Two-electron density-matrix bounds for singlet dichlorocarbene (CCl₂) with C–Cl1 at 2.1 Å, (6e, 6o)

The model geometry, chosen for the singlet, is C2v, with these bond lengths in Å: each C–Cl 1.72. Angle: Cl1–C–Cl2 109°. From there C–Cl1 is set to 2.1 Å, the pieces moving rigidly. H is the Coulomb Hamiltonian of 6 electrons in the 6 natural orbitals of a ¹A′ CASSCF/cc-pVDZ solution, with 17 inner orbitals (13 a′, 4 a″) kept full. This finite model is defined by its integrals in double precision, and its lower bounds say nothing about the continuum.

Orbitals (Cs labels; main atomic weights):
1 (a′): σ(C–Cl2); Cl2 3p 57%, C 2s 22%
2 (a′): σ(C–Cl1); Cl1 3p 37%, C 2s 36%
3 (a′): nonbonding; C 2p 45%, C 2s 27%
4 (a′): σ*(C–Cl1); C 2p 55%, Cl1 3p 35%
5 (a″): C 2pπ
6 (a′): σ*(C–Cl2); C 2p 46%, Cl2 3p 35%

The determinant Φ with occupations |222000⟩ lies at −956.7293 hartree. E is H's lowest singlet eigenvalue, in millihartree (mEh) from there, and −E will be called the correlation energy. How closely does each positivity condition bound E, and what does it forbid?

Energy bounds are rounded outwards (lower ones down, upper ones up). The gaps and percentages that follow come from the printed numbers, and are rounded down where marked ≥.

⟨H⟩ is linear in the one- and two-electron density matrices (the moments), so its minimum under conditions that every state obeys is a lower bound, here certified in interval arithmetic. The minimizing moments are called the optimum. With annihilators a, occupations n = a†a and their total N, ⟨B†B⟩ ≥ 0 for any linear combination B of monomials aa (D), a†a† (Q) or a†a (G). For aaa (T1) or a†aa (T2), the three-electron terms cancel in ⟨B†B + BB†⟩ ≥ 0. The moments are spin-invariant, and obey the sum rules ⟨X(N − 6)⟩ = ⟨XS_z⟩ = 0 for X = 1 or a†a. So the 6 electrons form 6 singlet and 9 triplet pairs, as do the 6 holes. The 237 distinct moments fill blocks of these sizes.
operators | A′ | A″
D, Q, spin 0 | 16 | 5
D, Q, spin 1 | 10 | 5
G, spin 0 | 26 | 10
G, spin 1 | 26 | 10
T1, spin 1/2 | 45 | 25
T1, spin 3/2 | 10 | 10
T2, spin 1/2 | 140 | 76
T2, spin 3/2 | 55 | 35

H couples Φ by V = 97 mEh to a function with occupations |220200⟩ that lies Δ = 605 above it, so those two alone reach about Δ/2 − √(V² + Δ²/4) = −15. Full CI (100 ¹A′ functions) gives a state Ψ with the leading weights |222000⟩ 0.914, |220200⟩ 0.018, |220020⟩ 0.015, |211020⟩ 0.012, |211200⟩ 0.0096, |022002⟩ 0.0071 and occupations 1.975, 1.948, 1.901, 0.079, 0.066, 0.030. Ψ proves E ≤ −76.3499 and is numerically exact, so a lower bound's gap to that is its own slack. Among cheaper upper bounds, CISD (34 functions) gives −72.3, CISDT (66 functions) gives −73.0 and CISDTQ (93 functions) gives −76.286.

In the ladder, Pauli caps each spin orbital at one electron. An eigenvalue is the least value of a condition's mean square over B with coefficients of norm 1, and the last column has those below −10⁻⁵ of the next two conditions, at each optimum.
conditions | E ≥ | gap | gap over −E | seconds | eigenvalues
D | −1668 | 1591.6501 | 2085% | 0.02 | Q −1.8, G −5.6
D+Pauli | −1267 | 1190.6501 | 1559% | 0.02 | Q −1.0, G −3.3
DQ | −188.9 | 112.5501 | 147% | 0.03 | G −0.49, T1 −0.18
DG | −94.95 | 18.6001 | 24% | 0.04 | Q −0.047, T1 −0.040
DQG | −83.20 | 6.8501 | 9.0% | 0.05 | T1 −0.010, T2 −0.013
DQG+T1 | −78.58 | 2.2301 | 2.9% | 0.09 | T2 −0.0025
DQG+T2 | −76.5058 | 0.1559 | 0.20% | 0.5 | T1 −0.00002
DQG+T1+T2 | −76.5052 | 0.1553 | 0.20% | 0.5 | –

D alone lets orbital 1 [σ(C–Cl2)] hold 2.76 electrons, and Pauli closes 25% of the D gap.

The D+Pauli optimum violates Q, for example on orbital 1 [σ(C–Cl2)]. For B = a†₁↑a†₁↓, B†B = (1−n₁↑)(1−n₁↓) = 1 − n₁↑ − n₁↓ + n₁↑n₁↓ has the mean 0.008 in Ψ, but −0.808 in that optimum. In all, Q closes 91% of the D+Pauli gap. Imposing this inequality alone gives E ≥ −1111, or 14% of the gain from Q.

The DQ optimum violates G, for example on orbitals 4 [σ*(C–Cl1)] and 6 [σ*(C–Cl2)]. For B = a†₄↑a₆↑, B†B = (1−n₄↑)n₆↑ = n₆↑ − n₄↑n₆↑ has the mean 0.014 in Ψ, but −0.054 in that optimum. In all, G closes 94% of the DQ gap. Imposing this inequality alone gives E ≥ −180.9, or 7.6% of the gain from G. All of G on these 2 orbitals gives E ≥ −174.0, or 14% of that gain.

The DG optimum violates Q, for example on orbitals 2 [σ(C–Cl1)], 3 [nonbonding] and 4 [σ*(C–Cl1)]. Take B₁ = a†₄↑a†₄↓, B₂ = a†₃↑a†₃↓ and B₃ = a†₂↑a†₂↓.
rounded mean of | Ψ | DG
B₁†B₁ = (1−n₄↑)(1−n₄↓) = 1 − n₄↑ − n₄↓ + n₄↑n₄↓ | 0.958 | 0.943
B₂†B₂ = (1−n₃↑)(1−n₃↓) = 1 − n₃↑ − n₃↓ + n₃↑n₃↓ | 0.036 | 0.050
B₃†B₃ = (1−n₂↑)(1−n₂↓) = 1 − n₂↑ − n₂↓ + n₂↑n₂↓ | 0.012 | 0.018
B₁†B₂ = a₄↓a₄↑a†₃↑a†₃↓ = a†₃↑a†₃↓a₄↓a₄↑ | −0.133 | −0.161
B₁†B₃ = a₄↓a₄↑a†₂↑a†₂↓ = a†₂↑a†₂↓a₄↓a₄↑ | −0.085 | −0.122
B₂†B₃ = a₃↓a₃↑a†₂↑a†₂↓ = a†₂↑a†₂↓a₃↓a₃↑ | 0.019 | −0.004
For B = B₁ + 2B₂ + 3B₃, the last column gives ⟨B†B⟩ = 0.943 + 4×0.050 + 9×0.018 − 4×0.161 − 6×0.122 − 12×0.004 = −0.119, against 0.396 in Ψ. In all, Q closes 63% of the DG gap. Imposing this 3×3 block alone gives E ≥ −94.77, or 1.5% of the gain from Q. All of Q on these 3 orbitals gives E ≥ −93.33, or 14% of that gain.

The DQG optimum violates T1, for example on orbitals 2 [σ(C–Cl1)], 3 [nonbonding], 4 [σ*(C–Cl1)] and 6 [σ*(C–Cl2)]. Take B₁ = a₆↑a₃↑a₂↑ and B₂ = a₄↑a₃↑a₂↑ (braces are anticommutators).
rounded mean of | Ψ | DQG
{B₁†, B₁} = n₂↑n₃↑n₆↑ + (1−n₂↑)(1−n₃↑)(1−n₆↑) = 1 − n₂↑ − n₃↑ − n₆↑ + n₂↑n₃↑ + n₂↑n₆↑ + n₃↑n₆↑ | 0.0105 | 0.0089
{B₂†, B₂} = n₂↑n₃↑n₄↑ + (1−n₂↑)(1−n₃↑)(1−n₄↑) | 0.0008 | 0.0006
{B₁†, B₂} = [n₂↑n₃↑ − (1−n₂↑)(1−n₃↑)]a†₆↑a₄↑ = −(1 − n₂↑ − n₃↑)a†₆↑a₄↑ | 0.0016 | 0.0051
In the last column the cross term's size exceeds the Cauchy–Schwarz limit √(0.0089×0.0006) = 0.0023. For B = B₁ − 2B₂, ⟨B†B + BB†⟩ = 0.0089 + 4×0.0006 − 4×0.0051 = −0.0091, against 0.0073 in Ψ. In all, T1 closes 67% of the DQG gap. Imposing this 2×2 block alone gives E ≥ −83.16, or 0.9% of the gain from T1. All of T1 on these 4 orbitals gives E ≥ −83.00, or 4.3% of that gain.

The DQG optimum violates T2, for example on orbitals 1 [σ(C–Cl2)], 2 [σ(C–Cl1)] and 6 [σ*(C–Cl2)]. Take B₁ = a†₁↓a₆↑a₁↑ and B₂ = a†₂↓a₆↑a₁↑.
rounded mean of | Ψ | DQG
{B₁†, B₁} = n₁↑(1−n₁↓)n₆↑ + (1−n₁↑)n₁↓(1−n₆↑) = n₁↓ − n₁↑n₁↓ + n₁↑n₆↑ − n₁↓n₆↑ | 0.0025 | 0.0021
{B₂†, B₂} = n₁↑(1−n₂↓)n₆↑ + (1−n₁↑)n₂↓(1−n₆↑) | 0.0028 | 0.0001
{B₁†, B₂} = −[n₁↑n₆↑ − (1−n₁↑)(1−n₆↑)]a†₂↓a₁↓ = (1 − n₁↑ − n₆↑)a†₂↓a₁↓ | 0.0015 | 0.0029
In the last column the cross term's size exceeds the Cauchy–Schwarz limit √(0.0021×0.0001) = 0.0005. For B = B₁ − B₂, ⟨B†B + BB†⟩ = 0.0021 + 0.0001 − 2×0.0029 = −0.0036, against 0.0023 in Ψ. In all, T2 closes 98% of the DQG gap. Imposing this 2×2 block alone gives E ≥ −83.11, or 1.3% of the gain from T2. All of T2 on these 3 orbitals gives E ≥ −82.77, or 6.4% of that gain.

The DQG+T1 optimum violates T2, for example on orbitals 1 [σ(C–Cl2)], 2 [σ(C–Cl1)] and 3 [nonbonding]. Take B₁ = a†₂↓a₃↑a₁↑, B₂ = a†₁↓a₃↑a₂↑, B₃ = a†₃↓a₃↑a₂↑ and B₄ = a†₂↓a₃↑a₂↑.
rounded mean of | Ψ | DQG+T1
{B₁†, B₁} = n₁↑(1−n₂↓)n₃↑ + (1−n₁↑)n₂↓(1−n₃↑) = n₂↓ − n₁↑n₂↓ + n₁↑n₃↑ − n₂↓n₃↑ | 0.01189 | 0.01134
{B₂†, B₂} = (1−n₁↓)n₂↑n₃↑ + n₁↓(1−n₂↑)(1−n₃↑) | 0.00930 | 0.00936
{B₃†, B₃} = n₂↑n₃↑(1−n₃↓) + (1−n₂↑)(1−n₃↑)n₃↓ | 0.00227 | 0.00261
{B₄†, B₄} = n₂↑(1−n₂↓)n₃↑ + (1−n₂↑)n₂↓(1−n₃↑) | 0.00220 | 0.00167
{B₁†, B₂} = −[n₃↑ + (1−n₃↑)]a†₁↑a†₁↓a₂↓a₂↑ = −a†₁↑a†₁↓a₂↓a₂↑ | −0.00404 | −0.00532
{B₁†, B₃} = −[n₃↑ + (1−n₃↑)]a†₁↑a†₃↓a₂↓a₂↑ = −a†₁↑a†₃↓a₂↓a₂↑ | −0.00137 | −0.00189
{B₁†, B₄} = [(1−n₂↓)n₃↑ − n₂↓(1−n₃↑)]a†₁↑a₂↑ = −(n₂↓ − n₃↑)a†₁↑a₂↑ | 0.00112 | 0.00122
{B₂†, B₃} = −[n₂↑n₃↑ − (1−n₂↑)(1−n₃↑)]a†₃↓a₁↓ = (1 − n₂↑ − n₃↑)a†₃↓a₁↓ | −0.00220 | −0.00297
{B₂†, B₄} = −[n₂↑n₃↑ − (1−n₂↑)(1−n₃↑)]a†₂↓a₁↓ = (1 − n₂↑ − n₃↑)a†₂↓a₁↓ | 0.00183 | 0.00194
{B₃†, B₄} = −[n₂↑n₃↑ − (1−n₂↑)(1−n₃↑)]a†₂↓a₃↓ = (1 − n₂↑ − n₃↑)a†₂↓a₃↓ | −0.00016 | −0.00021
For B = B₁ + 2B₂ + 2B₃ − 2B₄, the last column gives ⟨B†B + BB†⟩ = 0.01134 + 4×0.00936 + 4×0.00261 + 4×0.00167 − 4×0.00532 − 4×0.00189 − 4×0.00122 − 8×0.00297 − 8×0.00194 + 8×0.00021 = −0.00542, against 0.00989 in Ψ. In all, T2 closes 93% of the DQG+T1 gap. Imposing this 4×4 block alone gives E ≥ −78.55, or 1.4% of the gain from T2. All of T2 on these 3 orbitals gives E ≥ −78.51, or 3.4% of that gain.

The optima's moments, here and above, are uncertified. In this selection, n with no arrow counts both spins, and S is an orbital's spin.
rounded mean of | Ψ | DQG+T1+T2 | DQG+T1 | DQG | DQ
n₁ | 1.975 | 1.975 | 1.974 | 1.969 | 1.886
n₂ | 1.948 | 1.948 | 1.946 | 1.942 | 1.885
n₃ | 1.901 | 1.900 | 1.894 | 1.883 | 1.884
n₄ | 0.079 | 0.080 | 0.084 | 0.086 | 0.117
n₅ | 0.066 | 0.067 | 0.070 | 0.084 | 0.114
n₆ | 0.030 | 0.031 | 0.033 | 0.035 | 0.114
a†₄↑a†₄↓a₃↓a₃↑ | −0.133 | −0.133 | −0.132 | −0.134 | −0.182
a†₅↑a†₅↓a₃↓a₃↑ | −0.123 | −0.124 | −0.126 | −0.138 | −0.118
a†₆↑a†₆↓a₁↓a₁↑ | −0.087 | −0.087 | −0.090 | −0.099 | −0.211
S₂·S₃ | −0.017 | −0.017 | −0.018 | −0.018 | −0.033

So −76.5052 ≤ E ≤ −76.3499. CISD provably holds at least 72.3/83.20 ≥ 86.8% of the correlation energy by DQG, and 72.3/76.5052 ≥ 94.5% by DQG+T1+T2.